Kerr modes with hopping on an infinite sawtooth chain

The a are boson annihilation operators, with no limit on the numbers n = a†a. H is the sum of h over all shifts of the site numbers by multiples of 2. Enclose the ground-state energy per cell, e₀, for
  (a) h = −2a₁†a₁ − 4a₂†a₂ + a₁†²a₁² + 2a₂†²a₂² − (6a₂†a₁ + a₃†a₁ + 2a₁² + a₃†a₂ + 3a₂² + h.c.)
  (b) h = −2a₁†a₁ + 2a₁†²a₁² + a₂†²a₂² − (a₂†a₁ + a₃†a₁ + 6a₁² + 2a₃†a₂ + 8a₂² + h.c.)
  (c) h = 2a₁†a₁ + 3a₁†²a₁² + 3a₂†²a₂² − (3a₂†a₁ + 2a₃†a₁ + 4a₁² + 6a₃†a₂ + 2a₂² + h.c.)
  (d) h = 4a₁†a₁ + 2a₂†a₂ + 3a₁†²a₁² + a₂†²a₂² − (3a₂†a₁ + a₃†a₁ + a₃†a₂ + 3a₂² + h.c.)

Bounds are rounded outwards (lower ones down, upper ones up). Percentages come from the rounded numbers as printed.

(a) With |A|² = A†A, put each term that changes the n's into a square:
  (3/10)|4a₁ − 5a₂|² = (24/5)a₁†a₁ + (15/2)a₂†a₂ − (6a₂†a₁ + h.c.)
  |a₁ − a₃|² = a₁†a₁ + a₃†a₃ − (a₃†a₁ + h.c.)
  |a₂ − a₃|² = a₂†a₂ + a₃†a₃ − (a₃†a₂ + h.c.)
  (2/7)|−7 + a₁²|² = 14 + (2/7)a₁†²a₁² − (2a₁² + h.c.)
  (3/4)|−4 + a₂²|² = 12 + (3/4)a₂†²a₂² − (3a₂² + h.c.)
Since a†²a² = n(n − 1), what is left, up to shifts, is −26 and a function of each whole number n:
  (5/7)n₁(n₁ − 1) − (49/5)n₁ ≥ −193/5, at n₁ = 7
  (5/4)n₂(n₂ − 1) − (25/2)n₂ ≥ −75/2, at n₂ = 5
The squares are nonnegative, so adding all this gives e₀ ≥ −1021/10 = −102.1.

For an upper bound, take coherent states with α = (2.5, 2) in every cell, which replace each a and a† by its α. Then ⟨h⟩ = −2·6.25 − 4·4 + 39.0625 + 2·16 − 12·5 − 2·6.25 − 4·6.25 − 2·5 − 6·4 = −88.9375.

Hence −102.1 ≤ e₀ ≤ −88.9375, a gap of 15% of the trial energy's depth below the vacuum (at 0).

(b) Take
  (1/6)|3a₁ − 2a₂|² = (3/2)a₁†a₁ + (2/3)a₂†a₂ − (a₂†a₁ + h.c.)
  |a₁ − a₃|² = a₁†a₁ + a₃†a₃ − (a₃†a₁ + h.c.)
  (1/6)|3a₂ − 4a₃|² = (3/2)a₂†a₂ + (8/3)a₃†a₃ − (2a₃†a₂ + h.c.)
  (6/5)|−5 + a₁²|² = 30 + (6/5)a₁†²a₁² − (6a₁² + h.c.)
  (8/9)|−9 + a₂²|² = 72 + (8/9)a₂†²a₂² − (8a₂² + h.c.)
What is left, up to shifts, is −102 and
  (4/5)n₁(n₁ − 1) − (49/6)n₁ ≥ −25, at n₁ = 6
  (1/9)n₂(n₂ − 1) − (13/6)n₂ ≥ −35/3, at n₂ = 10
So e₀ ≥ −416/3 ≥ −138.6667.

For an upper bound, take coherent states with α = (2.2, 3) in every cell. Then ⟨h⟩ = −2·4.84 + 2·23.4256 + 81 − 2·6.6 − 2·4.84 − 12·4.84 − 4·6.6 − 16·9 = −133.1888.

Hence −138.6667 ≤ e₀ ≤ −133.1888, a gap of 4.1% of the trial energy's depth below the vacuum (at 0).

(c) Take
  3|a₁ − a₂|² = 3a₁†a₁ + 3a₂†a₂ − (3a₂†a₁ + h.c.)
  2|a₁ − a₃|² = 2a₁†a₁ + 2a₃†a₃ − (2a₃†a₁ + h.c.)
  6|a₂ − a₃|² = 6a₂†a₂ + 6a₃†a₃ − (6a₃†a₂ + h.c.)
  (2/7)|−7 + 2a₁²|² = 14 + (8/7)a₁†²a₁² − (4a₁² + h.c.)
  (1/5)|−5 + 2a₂²|² = 5 + (4/5)a₂†²a₂² − (2a₂² + h.c.)
What is left, up to shifts, is −19 and
  (13/7)n₁(n₁ − 1) − 11n₁ ≥ −153/7, at n₁ = 3
  (11/5)n₂(n₂ − 1) − 9n₂ ≥ −69/5, at n₂ = 3
So e₀ ≥ −1913/35 ≥ −54.6572.

For an upper bound, take coherent states with α = (1.8, 1.6) in every cell. Then ⟨h⟩ = 2·3.24 + 3·10.4976 + 3·6.5536 − 6·2.88 − 4·3.24 − 8·3.24 − 12·2.88 − 4·2.56 = −43.3264.

Hence −54.6572 ≤ e₀ ≤ −43.3264, a gap of 26% of the trial energy's depth below the vacuum (at 0).

(d) Take
  (3/2)|2a₁ − a₂|² = 6a₁†a₁ + (3/2)a₂†a₂ − (3a₂†a₁ + h.c.)
  |a₁ − a₃|² = a₁†a₁ + a₃†a₃ − (a₃†a₁ + h.c.)
  (1/2)|a₂ − 2a₃|² = (1/2)a₂†a₂ + 2a₃†a₃ − (a₃†a₂ + h.c.)
  |−3 + a₂²|² = 9 + a₂†²a₂² − (3a₂² + h.c.)
What is left, up to shifts, is −9 and
  3n₁(n₁ − 1) − 6n₁ ≥ −6, at n₁ = 1
  nothing on site 2
So e₀ ≥ −15.

For an upper bound, take coherent states with α = (1, 1.8) in every cell. Then ⟨h⟩ = 4 + 2·3.24 + 3 + 10.4976 − 6·1.8 − 2 − 2·1.8 − 6·3.24 = −11.8624.

Hence −15 ≤ e₀ ≤ −11.8624, a gap of 26% of the trial energy's depth below the vacuum (at 0).